Exactly solvable pieces for the spin-1 Heisenberg model on a planar tiling (3³.4; 3.4.3.4.3.4.3.4.3.4.3.4), J = (1, 1)

Spins 1 sit on an infinite planar tiling with the polygons (3³.4; 3.4.3.4.3.4.3.4.3.4.3.4) around its vertices. Its 2D cell has seven sites (A, B1 to B6), and B1(1,0) is B1 shifted by (1,0) cells. Each cell's 18 bonds form two symmetry classes:
class 1, J₁ = 1: B1–B3, B1–B4, B2–B5, B2–B6, B3–B4, B5–B6 (making triangles)
class 2, J₂ = 1: A–B1, A–B1(1,0), A–B2, A–B2(1,0), A–B3(1,0), A–B3(1,−1), A–B4, A–B4(1,−1), A–B5, A–B5(0,1), A–B6(1,0), A–B6(0,1) (making a connected net)
H = Σ J Sᵢ·Sⱼ counts each bond once, with ħ = 1. Bound the ground-state energy per site, e.

Decimal bounds are rounded outwards (lower ones down, upper ones up). Gaps and percentages come from the printed numbers.

Let cₖ be the mean of ⟨S·S⟩ over class k. The classes have 6/7 and 12/7 bonds per site, so e = (6/7)c₁ + (12/7)c₂. An operator inequality on a small piece, averaged over its symmetry copies, constrains c₁ and c₂ in any state. Minimizing e under such constraints gives a lower bound. A piece's sites are numbered as listed, and a sum of spins shares its letter with its quantum number.

Single bonds allow −2 ≤ c₁, c₂ ≤ 1, so e ≥ −36/7, with the optimum c = (−2, −2).

Stars.
(a) On the four-arm star {B1, A, B3, B4, A(−1,0)}, K = S₂+S₃+S₄+S₅ and T = S₁+K give S₁·K = (1/2)T(T+1) − (1/2)K(K+1) − 1, with minimum −5 at (K, T) = (4, 3) (next −4 at (3, 2), then −3 at (2, 1)). Its bonds 1–3, 1–4 (class 1) and 1–2, 1–5 (class 2) give 2c₁ + 2c₂ ≥ −5, which the last optimum's −8 violates.
(b) On the twelve-arm star {A, B1, B2, B4, B5, B1(1,0), B2(1,0), B3(1,0), B5(0,1), B6(1,0), B6(0,1), B3(1,−1), B4(1,−1)}, K = S₂+…+S₁₃ and T = S₁+K give S₁·K = (1/2)T(T+1) − (1/2)K(K+1) − 1, with minimum −13 at (K, T) = (12, 11) (next −12 at (11, 10), then −11 at (10, 9)). Its twelve bonds of class 2 give 12c₂ ≥ −13, which the last optimum's −24 violates.
By (a) and (b), e = (3/7)(2c₁ + 2c₂) + (1/14)(12c₂) ≥ −15/7 − 13/14 = −43/14, now at c = (−17/12, −13/12).

Simplices.
(c) On the triangle {A, B1, B4}, T = S₁+S₂+S₃ gives S₁·S₂ + S₁·S₃ + S₂·S₃ = (1/2)T(T+1) − 3, with minimum −3 at T = 0 (next −2 at 1, then 0 at 2). Its bonds 2–3 (class 1) and 1–2, 1–3 (class 2) give c₁ + 2c₂ ≥ −3, which the last optimum's −43/12 violates.
By (c), e = (6/7)(c₁ + 2c₂) ≥ −18/7, now at c = (−5/6, −13/12).

Complete multipartite pieces gain nothing, as c = (−5/6, −13/12) still satisfies both inequalities kept for these pieces: 2c₁ + 2c₂ ≥ −6, from equal weights on the square {A, B3, B1, B4} (opposite corners first); and 4c₂ ≥ −6, from equal weights on the square {A, A(1,0), B1(1,0), B2(1,0)} (opposite corners first).

Pieces with weighted inner bonds.
(d) On the bow tie {A, B1, B4, B2, B5}, K = S₂+S₃, L = S₄+S₅, M = K+L and T = S₁+M give 2S₁·M + S₄·S₅ + S₂·S₃ = T(T+1) − M(M+1) + (1/2)L(L+1) + (1/2)K(K+1) − 6, with minimum −8 at (K, L, M, T) = (1, 1, 2, 1), (1, 2, 3, 2) and (2, 2, 4, 3) (next −7 at (0, 1, 1, 0) and (0, 2, 2, 1)), up to swapping like groups of sites. Its bonds 2–3, 4–5 (class 1) and 1–2, 1–3, 1–4, 1–5 (class 2), counted with their weights, give 2c₁ + 8c₂ ≥ −8, which the last optimum's −31/3 violates.
(e) The bow tie {B1, A, B4, B3, A(−1,0)} has the levels of (d). Its bonds 1–3, 1–4 (class 1) and 1–2, 1–5, 2–3, 4–5 (class 2), counted with their weights, give 4c₁ + 6c₂ ≥ −8, which the last optimum's −59/6 violates.
By (d) and (e), e = (3/35)(2c₁ + 8c₂) + (6/35)(4c₁ + 6c₂) ≥ −24/35 − 48/35 = −72/35, now at c = (−4/5, −4/5).

Trial states give upper bounds.
Point the spins in a plane, with A at 0°, B1 at 120°, B2 at 120°, B3 at 0°, B4 at 240°, B5 at 240°, B6 at 0°, and turn them by 120° and 240° per cell along the two axes. Then c₁ = cos 120° and c₂ = cos 120°, so e ≤ −9/7 < −1.2857.
Put B3, B4, B5 and B6 down and A, B1 and B2 up in every cell. Then 4 of 6 and 8 of 12 bonds are antiparallel, so c = (−1/3, −1/3) and e ≤ −6/7 < −0.8571.
On each antiparallel bond, with i up and j down, now apply exp(−2iθ SˣᵢSʸⱼ), and write s = sin θ, u = cos θ. These gates commute, and a partner of spin S shortens a site's mean spin by u^(2S). Summing 2S over a site's partners gives m = 16 (A), 4 (B1, B2) and 6 (B3, B4, B5, B6). With g = uᵐ⁻¹, a gated bond's ⟨S·S⟩ is multiplied by gᵢgⱼ + s(gᵢ + gⱼ), and any other's by u^(2S) for each partner that its ends don't share:
  c₁ = (1/3)u⁴ − (2/3)u⁸ − (2/3)su³ − (2/3)su⁵
  c₂ = (1/3)u¹⁶ − (2/3)u²⁰ − (2/3)su⁵ − (2/3)su¹⁵
At s = 0.18, c ≈ (−0.4970, −0.4277) and e ≤ −1.1592.
Or isolate the braced square {B1, B4, A, B3} and the triangle {B2, B5, B6}, repeated in every cell. Rotation-averaged ground states make all other bonds vanish. On {B1, B4, A, B3}, K = S₃+S₄ and T = S₁+S₂+K give S₁·S₂ + S₁·K + S₂·K = (1/2)T(T+1) − (1/2)K(K+1) − 2, with minimum −5 at (K, T) = (2, 0). On {B2, B5, B6}, the levels are those of (c). So e ≤ (−5 − 3)/7 = −8/7 < −1.1428.

Each row keeps the pieces above it, except in the last column. Gaps run from the exact fractions above to the −9/7 of the coplanar state, relative to its magnitude.
pieces added | inequalities kept for these pieces (the strongest for each left side) | e ≥ | gap | e ≥ from these and single bonds
single bonds | 4 | −5.1429 | 300% | −5.1429
stars | 5 | −3.0715 | 139% | −3.0715
simplices | 2 | −2.5715 | 100% | −2.5715
complete multipartite pieces | 2 | −2.5715 | 100% | −3.8572
pieces with weighted inner bonds | 32 | −2.0572 | 60% | −2.0572
The last column also rests on:
  for complete multipartite pieces, e = (3/7)(2c₁ + 2c₂) + (3/14)(4c₂) ≥ −18/7 − 9/7 = −27/7
Of the inequalities kept in all rows together, 34 aren't printed above, as no bound in the table needs them.

So −2.0572 ≤ e ≤ −1.2857. The coplanar state, with c = (−1/2, −1/2), leaves slack 3 in (d) and 3 in (e). Multiplied by 3/35 and 6/35, that is 33% and 67% of the gap of 27/35. With e ≤ −9/7, single bonds and the lettered inequalities force c₁ ≤ 0.667; −1.084 ≤ c₂ ≤ 0.250.

Varying J₂ alone also uses:
  3c₁ ≥ −3, from equal weights on the triangle {B1, B3, B4}
  7c₁ + 4c₂ ≥ −9, from weights 3 (3–4) and 2 (1–3, 1–4, 2–3, 2–4) on the braced square {A, B3, B1, B4}
The bound is then a broken line:
J₂ | optimal c | e ≥
0 to 2/7 | (−1, −1/2) | −6/7 − (6/7)J₂
2/7 to 3/4 | (−11/13, −10/13) | −66/91 − (120/91)J₂
3/4 to 2 | (−4/5, −4/5) | −24/35 − (48/35)J₂